Casimir inequalities for a spin-½ Heisenberg strip with five sites per cell

Each cell n ∈ ℤ has spins aₙ, bₙ, cₙ, dₙ and fₙ of length ½ (ħ = 1), and

H = Σₙ [aₙ·bₙ + aₙ·dₙ + dₙ·bₙ₊₁ + bₙ·fₙ + cₙ·aₙ₊₁ + fₙ·cₙ₊₁].

Bound the ground-state energy per cell, e, in exact rationals by adding angular momenta.

Bounds and percentage ranges are rounded outwards (lower ends down, upper ends up), but a fraction's decimal after ≈ is rounded to the nearest. The gap and percentages come from the printed bounds.

Averaged over n, let x = ⟨aₙ·bₙ⟩, y = ⟨aₙ·dₙ + dₙ·bₙ₊₁⟩/2, z = ⟨bₙ·fₙ + cₙ·aₙ₊₁⟩/2 and u = ⟨fₙ·cₙ₊₁⟩, so that e = x + 2y + 2z + u. A block here is two groups of spins, with one coupling inside each and one between them. The pairs in a group of total length A add up to [A(A + 1) − Σs(s + 1)]/2, and groups of lengths A ≥ B have a scalar product in [−B(A + 1), AB]. A block's lowest level, averaged over its images under the lattice's symmetries, is a linear inequality on the means, and a linear program combines these.

Single bonds give x ≥ −3/4, y ≥ −3/4, z ≥ −3/4 and u ≥ −3/4, so e ≥ −3/4 − 3/2 − 3/2 − 3/4 = −9/2 = −4.5.

Blocks of three spins:
- a₁·(b₁ + d₁) ≥ −½×(1 + 1), so x + y ≥ −1 (the last optimum had −3/2).
- a₂·(c₁ + d₂) ≥ −½×(1 + 1), so y + z ≥ −1 (was −3/2).
- f₁·(b₁ + c₂) ≥ −½×(1 + 1), so z + u ≥ −1 (was −3/2).
Then e = (x + y) + (y + z) + (z + u) ≥ −1 − 1 − 1 = −3. An optimal point is x = −1/2, y = −1/2, z = −1/2, u = −1/2.

Blocks of up to four spins:
- a₂·(c₁ + b₂ + d₂) ≥ −½×(3/2 + 1), so x + y + z ≥ −5/4 (was −3/2).
- d₁·(a₁ + b₂) ≥ −½×(1 + 1), so y ≥ −1/2.
Then e = (x + y + z) + y + (z + u) ≥ −5/4 − 1/2 − 1 = −11/4 = −2.75. An optimal point is x = −1/2, y = −1/2, z = −1/4, u = −3/4. Such blocks of five or six gain nothing in x, y, z and u alone.

All two-group blocks of up to six among seven consecutive spins (ordered a₁, b₁, c₁, d₁, f₁, a₂, …), with 18 unknowns, stay at −11/4.

From above, take products of blocks in which two groups at full length are coupled to their least total spin. The projection theorem gives the moments, and a bond between blocks has their product. Periods of 1 and 2 cells were searched.
- Single spins, repeated every two cells: point a₁, c₁, f₁, b₂, d₂ up and b₁, d₁, a₂, c₂, f₂ down. Then x = −1/4, y = −1/4, z = −1/4 and u = −1/4, so e ≤ −3/2 = −1.5.
- Pairs, repeated every two cells: couple a₁ with b₁ to a singlet, so that ⟨a₁·b₁⟩ = −3/4; likewise d₁ with b₂; likewise f₁ with c₂; likewise a₂ with d₂; likewise f₂ with c₃. Then x = (−3/4 + 0)/2 = −3/8, y = (2×0 − 2×3/4)/4 = −3/8, z = 0 and u = −3/4, so e ≤ −15/8 = −1.875.
- Up to five spins, repeated every two cells: couple a₁ + b₂ (spin 1) with d₁ to total spin ½, pointing up, so that, for example, ⟨a₁·d₁⟩ = −1/2, ⟨aᶻ₁⟩ = 1/3 and ⟨dᶻ₁⟩ = −1/6; likewise b₁ + c₂ with f₁, pointing down; likewise f₂ + a₄ with c₃, pointing down; point d₂ up. Then x = −1/9, y = (−2×1/2 − 2×1/6)/4 = −1/3, z = (−2×1/2 − 2×1/9)/4 = −11/36 and u = −1/2, so e ≤ −17/9 ≈ −1.8889.

Numerically, weighted clusters of 13 spins certify e ≥ −2.555 (0.2 s for the best cluster tried), and a matrix-product state of bond dimension 32 certifies e ≤ −2.380 (1 s). The gap between the rational bounds −11/4 and −17/9 is 0.861, about 36% of |e| ≈ 2.380. By the numerical bounds, the rational lower bound's own error is 22 to 43% of that gap.

The matrix-product state has x = −0.322, y = −0.419, z = −0.345 and u = −0.531 (uncertified). Its excess over −11/4, which includes its own error, is the sum of each inequality's slack times its multiplier:

inequality | slack | multiplier | product
x + y + z ≥ −5/4 | 0.164 | 1 | 0.164
y ≥ −1/2 | 0.081 | 1 | 0.081
z + u ≥ −1 | 0.124 | 1 | 0.124

These products, from the rounded means, add up to 0.369.

With coupling J on the u bonds, e = x + 2y + 2z + Ju. The inequalities above give:

J | optimal x, y, z, u | e ≥
0 to 1 | −1/4, −1/2, −1/2, −1/2 | −9/4 − (1/2)J
1 to 4 | −1/2, −1/2, −1/4, −3/4 | −2 − (3/4)J